Two equal rooms joined by two doors

The hard box 0 < x < 10, 0 < y < 11 has a thin hard wall at x = 5, open for 0 < y < 5 and 6 < y < 10. Bound the lowest levels of the continuum −∇².

Bounds, including those on the lowest level's shift, are rounded outwards (lower ones down, upper ones up). Gaps and the shift come from the printed numbers.

Without the wall, the first levels are 221π²/12100 = 0.1803 and 521π²/12100 = 0.4250. With the doors shut, the first is 146π²/3025 = 0.47635. At energy E, the mode sin qy with q = mπ/11 has κ = √(q² − E), and with unit value at the wall and zero at both ends, its slope drops there by D = 2κ coth 5κ.

Weinstein's method lowers the levels by relaxing ψ = 0 on the wall to the single condition ∫gψ dy = 0. Take g = 12 on (5, 5.25), 5 on (5.25, 5.75), 11 on (5.75, 6), 6 on (10, 10.25) and 1 on (10.25, 11), so that G = ∫g sin qy dy = [12 cos(5q) − 7 cos(21q/4) + 6 cos(23q/4) − 11 cos(6q) + 6 cos(10q) − 5 cos(41q/4) − cos(11q)]/q. At E = 0.288:

m | κ | D | G | G²/D ≤
1 | 0.45435i | −0.7669 | 8.6646 | −97.89
2 | 0.1956 | 0.5201 | −0.823 | 1.31
3 | 0.6679 | 1.339 | −6.673 | 33.26
4 | 1.0085 | 2.017 | −1.663 | 1.38
5 | 1.3233 | 2.647 | 9.146 | 31.61
6 | 1.6274 | 3.255 | −1.755 | 0.95
7 | 1.926 | 3.852 | −4.637 | 5.59
8 | 2.221 | 4.442 | −2.032 | 0.93
9 | 2.5137 | 5.027 | 7.228 | 10.40
10 | 2.805 | 5.610 | −1.205 | 0.26

The later terms add at most 11.97, for a total of at most −0.23. A negative total means that the constraint removes the one level below E, so λ₁ ≥ 0.288. From above, let ψ solve −∇²ψ = Eψ in each room. Across the doors it is piecewise linear, with 0 at the ends and 6 at 2.5, 5 at 4.5, 4 at 6.5, 5 at 8 and 3 at 9.5. Its transform is F = [29/10 sin(5q/2) + 19/2 sin(9q/2) − 10 sin(5q) − 8 sin(6q) + 22/3 sin(13q/2) + 2 sin(8q) + 14/3 sin(19q/2) − 6 sin(10q)]/q². At E = 0.3:

m | κ | D | F | F²D ≤
1 | 0.467368i | −0.8992 | 24.440 | −537.1
2 | 0.1621 | 0.4840 | 3.726 | 6.8
3 | 0.6589 | 1.321 | 12.006 | 190.5
4 | 1.0025 | 2.005 | 1.019 | 2.1
5 | 1.319 | 2.638 | −7.966 | 167.4
6 | 1.6237 | 3.247 | 1.100 | 4.0
7 | 1.9227 | 3.845 | 2.148 | 17.8
8 | 2.218 | 4.436 | 0.648 | 1.9
9 | 2.5114 | 5.023 | −3.502 | 61.7
10 | 2.803 | 5.606 | 0.643 | 2.4

The later terms add at most 80.2, for a total of at most −2.3. This has the sign of ∫|∇ψ|² − Eψ², so λ₁ ≤ 0.3. With several functions of each kind the sums become matrices, whose negative eigenvalues count the levels. The first row below starts afresh, with a constant g on each piece of wall and a single hat function in each door, and later rows subdivide these, most finely near the wall's tips. Levels that the first row already fixes to within 0.05% are left out.

functions g, ψ | λ₁ | λ₂ | λ₃ | λ₅ | λ₁'s gap/shift | time
2, 2 | 0.284 to 0.330 | 0.437 to 0.477 | 0.4763 to 0.4787 | 0.908 to 0.959 | 25% | 80 ms
7, 8 | 0.2883 to 0.2966 | 0.4493 to 0.4581 | 0.4763 to 0.4764 | 0.914 to 0.934 | 4.5% | 0.1 s
14, 18 | 0.2904 to 0.2923 | 0.4510 to 0.4528 | 0.4763 to 0.4764 | 0.9155 to 0.9183 | 1.0% | 0.1 s
31, 36 | 0.29108 to 0.29128 | 0.4515 to 0.4518 | 0.4763 to 0.4764 | 0.9159 to 0.9164 | 0.11% | 0.3 s

The shift of λ₁ from the shut room is 0.1850 to 0.1853, and the table divides by the first. This shift is also the splitting from the lowest odd state, since that ignores the doors.